An electron in a disc with a magnetic field, a flux line and a Robin wall: Temple and Lehmann bounds

In effective atomic units, H = ½(−i∇ + A)² acts in the 2D continuum region r < 0.25, with ∂ψ/∂r = −2ψ at r = 0.25. The vector potential A_φ = 32r + (1/3)/r describes a uniform field B = 64 and a line of 1/3 flux quanta at the centre. States go as e^(imφ). The wave function is regular at r = 0. Enclose E, the lowest level with m = 0. Levels are counted within that sector.

Bounds, including intermediate ones, are rounded outwards (lower ones down, upper ones up). Gaps and percentages come from the printed numbers.

If E < ρ ≤ E₂, the second level, then (H − E)(H − ρ) ≥ 0. That gives Temple's E ≥ ⟨H⟩ − variance/(ρ − ⟨H⟩) whenever ⟨H⟩ < ρ. Here ½(m/r + A_φ)² = (1/18)/r² + 32/3 + 512r², so the kinetic energy has angular momentum 1/3. Since 32/3 + 512r² ≥ 32/3, and the second level without it is at least 159.5, E₂ ≥ 170.1. Rounding down, take ρ = 170.

Put r = 0.25x and write the radial function as r^(1/3) f(x). On 0 < x < 1,
  Hf = [−24x f″ − 40f′ + (32x + 96x³)f]/(3x).
The measure is x^(5/3) dx, and f needs f′(1) = −(5/6)f(1). The first three basis functions are
  f₁ = 17 − 5x²,  Hf₁ = 1184/3 + (1472/3)x² − 160x⁴
  f₂ = 29x² − 17x⁴,  Hf₂ = −3712/3 + 2848x² + (2240/3)x⁴ − 544x⁶
  f₃ = 41x⁴ − 29x⁶,  Hf₃ = −(18368/3)x² + (29152/3)x⁴ + (3008/3)x⁶ − 928x⁸
i, j | ⟨fᵢ, fⱼ⟩ | ⟨fᵢ, Hfⱼ⟩ | ⟨Hfᵢ, Hfⱼ⟩
1, 1 | 4239/56 | 290916/91 | 194997856/1365
1, 2 | 45819/910 | 212733/91 | 543589504/3705
2, 2 | 82107/2080 | 376119/133 | ≈367250.501
1, 3 | 78219/2080 | 2278737/1235 | 5836798976/40755
2, 3 | 126171/3952 | 37172079/13585 | 7424746816/15675
3, 3 | 181899/6688 | 208391481/67925 | ≈803520.448

Alone, f₁ has ⟨H⟩ = 258592/6123 ≈ 42.233 and variance 103.6. Subtracting 103.6/127.8 ≈ 0.811 gives E ≥ 41.422.
The 2×2 secular equation ε² − 231.508ε + 7895.07 ≈ 0 has roots 41.566 and 189.95 (rounded up), so E ≤ 41.566. Lehmann's vector, which maximizes the Temple bound, is near
  f = 6f₁ − f₂ = 102 − 59x² + 17x⁴,
  Hf = 10816/3 + 96x² − (5120/3)x⁴ + 544x⁶,
with ⟨H⟩ ≈ 41.59666 and variance 5.296. Subtracting 5.296/128.4 ≈ 0.04125 gives E ≥ 41.5554.
The 3×3 secular equation ε³ − 780.418ε² + 132083ε − 4.21323e6 ≈ 0 has roots 41.561, 182.08 and 556.79 (rounded up), so E ≤ 41.561. Lehmann's vector is near
  f = 33f₁ − 8f₂ + f₃ = 561 − 397x² + 177x⁴ − 29x⁶,
  Hf = 68768/3 − (38144/3)x² − 1536x⁴ + (16064/3)x⁶ − 928x⁸,
with ⟨H⟩ ≈ 41.5605906 and variance 0.04313. Subtracting 0.04313/128.4 ≈ 0.0003359 gives E ≥ 41.560254.

More polynomials close the gap, which is given relative to Δ = E₂ − E ≈ 140:
functions | Ritz upper | Temple with Ritz's vector | Lehmann lower | gap/Δ | seconds
1 | 42.24 | 41.42 | 41.42 | 0.0059 | 0.001
2 | 41.566 | 41.543 | 41.555 | 7.9e-5 | 0.002
3 | 41.56056 | 41.56015 | 41.56027 | 2.1e-6 | 0.003
4 | 41.5605184 | 41.5605162 | 41.5605168 | 1.1e-8 | 0.005

The lower bound that each floor gives, with three functions (the last is min Hψ/ψ for a polynomial with one node):
floor | ρ | Lehmann
potential's minimum | 170.1 | 41.560278
local energy | 181 | 41.560418
At ρ = 170, raising the lower bound from 41.56027 to 41.5605168 closes 85% of the 3-function gap.

Local-energy bounds on the lowest level at five values of m:
m | lower | upper
1 | 114.17 | 114.18
0 | 41.56 | 41.57
−1 | 21.15 | 21.16
−2 | 35.65 | 35.66
−3 | 68.04 | 68.05
So E lies above the lowest levels of m = −1 and −2, and below every level of m = 1 and −3.